Positive operators on two qubits: is AB + BA ≥ 0?

X, Y, Z are Pauli matrices, and a string is a product of them. Show that A and B are nonnegative, and decide whether AB + BA ≥ 0, as it would be for numbers.
  (a) A = 6 − 4X₁X₂ + 2Y₁Y₂; B = 9 − 4X₁Z₂ − 3Z₁Z₂ + 4Y₁Y₂
  (b) A = 6 + 4X₁X₂ − Y₁Y₂; B = 6 + 3X₁Z₂ − 4Z₁Z₂ − Y₁Y₂
  (c) A = 3 + 2X₁X₂ − Y₁Y₂; B = 6 − X₁Z₂ + Z₁Z₂ − 4Y₁Y₂
  (d) A = 4 + 3X₁X₂ − Y₁Y₂; B = 9 − 4X₁Z₂ + 4Z₁Z₂ + 3Y₁Y₂

Bounds are rounded outwards (lower ones down, upper ones up).

(a) A sum Σ aP of mutually anticommuting strings squares to Σ a², so it is at least −√(Σ a²). Splitting the terms into such groups,
  −4X₁X₂ + 2Y₁Y₂ ≥ −6 (term by term)
and A ≥ 0. Likewise
  −4X₁Z₂ − 3Z₁Z₂ ≥ −√(16 + 9) = −5
  4Y₁Y₂ ≥ −4
and B ≥ 0. If A and B commuted, that would settle it. But AB − BA = −32iY₂.

Anticommuting pairs drop out of the symmetric product: AB + BA = 124 + 60Y₁Y₂ − 4Z₁Z₂ − 60X₁X₂ − 16Z₁X₂ − 48X₁Z₂. The question is whether M = AB + BA = 124 + 4H is nonnegative, where H = 15Y₁Y₂ − Z₁Z₂ − 15X₁X₂ − 4Z₁X₂ − 12X₁Z₂.

Take the state (unnormalized, with Z = 1 on ↑):
  4|↑↑⟩ − |↑↓⟩ + |↓↑⟩ + 4|↓↓⟩ on sites 1 and 2, with ⟨X₁X₂⟩ = ⟨Z₁Z₂⟩ = 15/17, ⟨X₁Z₂⟩ = 8/17, ⟨Y₁Y₂⟩ = −1, ⟨Z₁X₂⟩ = −8/17
This gives ⟨H⟩ = 15·(−1) − 15/17 − 15·(15/17) − 4·(−8/17) − 12·(8/17) = −559/17 ≤ −32.8823. Then ⟨M⟩ = 124 + 4·(−559/17) = −128/17 ≤ −7.5294, so the inequality is false. M's least eigenvalue (uncertified) is about −7.554.

(b) Grouping the terms,
  4X₁X₂ − Y₁Y₂ ≥ −5 (term by term)
and A ≥ 1. Likewise
  3X₁Z₂ − 4Z₁Z₂ ≥ −√(9 + 16) = −5
  −Y₁Y₂ ≥ −1
and B ≥ 0. But AB − BA = −24iY₂.

Now AB + BA = 74 + 8Y₁Y₂ − 40Z₁Z₂ + 40X₁X₂ − 6Z₁X₂ + 36X₁Z₂. The question is whether M = AB + BA = 74 + 2H is nonnegative, where H = 4Y₁Y₂ − 20Z₁Z₂ + 20X₁X₂ − 3Z₁X₂ + 18X₁Z₂.

Take the state:
  5|↑↑⟩ − |↑↓⟩ − |↓↑⟩ − 5|↓↓⟩ on sites 1 and 2, with ⟨X₁X₂⟩ = −12/13, ⟨X₁Z₂⟩ = ⟨Z₁X₂⟩ = −5/13, ⟨Y₁Y₂⟩ = 1, ⟨Z₁Z₂⟩ = 12/13
This gives ⟨H⟩ = 4 − 20·(12/13) + 20·(−12/13) − 3·(−5/13) + 18·(−5/13) = −503/13 ≤ −38.6923. Then ⟨M⟩ = 74 + 2·(−503/13) = −44/13 ≤ −3.3846, so the inequality is false. M's least eigenvalue is about −3.440.

(c) Grouping the terms,
  2X₁X₂ − Y₁Y₂ ≥ −3 (term by term)
and A ≥ 0. Likewise
  −X₁Z₂ + Z₁Z₂ ≥ −√(1 + 1) = −√2
  −4Y₁Y₂ ≥ −4
and B ≥ 2 − √2 ≥ 0.58. But AB − BA = 4iY₂.

Now AB + BA = 44 − 40Y₁Y₂ + 22Z₁Z₂ + 26X₁X₂ + 2Z₁X₂ − 6X₁Z₂. The question is whether M = AB + BA = 44 + 2H is nonnegative, where H = −20Y₁Y₂ + 11Z₁Z₂ + 13X₁X₂ + Z₁X₂ − 3X₁Z₂.

Take the state:
  2|↑↑⟩ + |↑↓⟩ + |↓↑⟩ − 2|↓↓⟩ on sites 1 and 2, with ⟨X₁X₂⟩ = −3/5, ⟨X₁Z₂⟩ = ⟨Z₁X₂⟩ = 4/5, ⟨Y₁Y₂⟩ = 1, ⟨Z₁Z₂⟩ = 3/5
This gives ⟨H⟩ = −20 + 11·(3/5) + 13·(−3/5) + 4/5 − 3·(4/5) = −114/5 = −22.8. Then ⟨M⟩ = 44 + 2·(−22.8) = −1.6, so the inequality is false. M's least eigenvalue is about −1.657.

(d) Grouping the terms,
  3X₁X₂ − Y₁Y₂ ≥ −4 (term by term)
and A ≥ 0. Likewise
  −4X₁Z₂ + 4Z₁Z₂ ≥ −√(16 + 16) = −4√2
  3Y₁Y₂ ≥ −3
and B ≥ 6 − 4√2 ≥ 0.34. But AB − BA = 24iY₂.

Now AB + BA = 66 − 18Y₁Y₂ + 14Z₁Z₂ + 62X₁X₂ + 8Z₁X₂ − 32X₁Z₂. The question is whether M = AB + BA = 66 + 2H is nonnegative, where H = −9Y₁Y₂ + 7Z₁Z₂ + 31X₁X₂ + 4Z₁X₂ − 16X₁Z₂.

Take the state:
  4|↑↑⟩ + |↑↓⟩ + |↓↑⟩ − 4|↓↓⟩ on sites 1 and 2, with ⟨X₁X₂⟩ = −15/17, ⟨X₁Z₂⟩ = ⟨Z₁X₂⟩ = 8/17, ⟨Y₁Y₂⟩ = 1, ⟨Z₁Z₂⟩ = 15/17
This gives ⟨H⟩ = −9 + 7·(15/17) + 31·(−15/17) + 4·(8/17) − 16·(8/17) = −609/17 ≤ −35.8235. Then ⟨M⟩ = 66 + 2·(−609/17) = −96/17 ≤ −5.6470, so the inequality is false. M's least eigenvalue is about −5.666.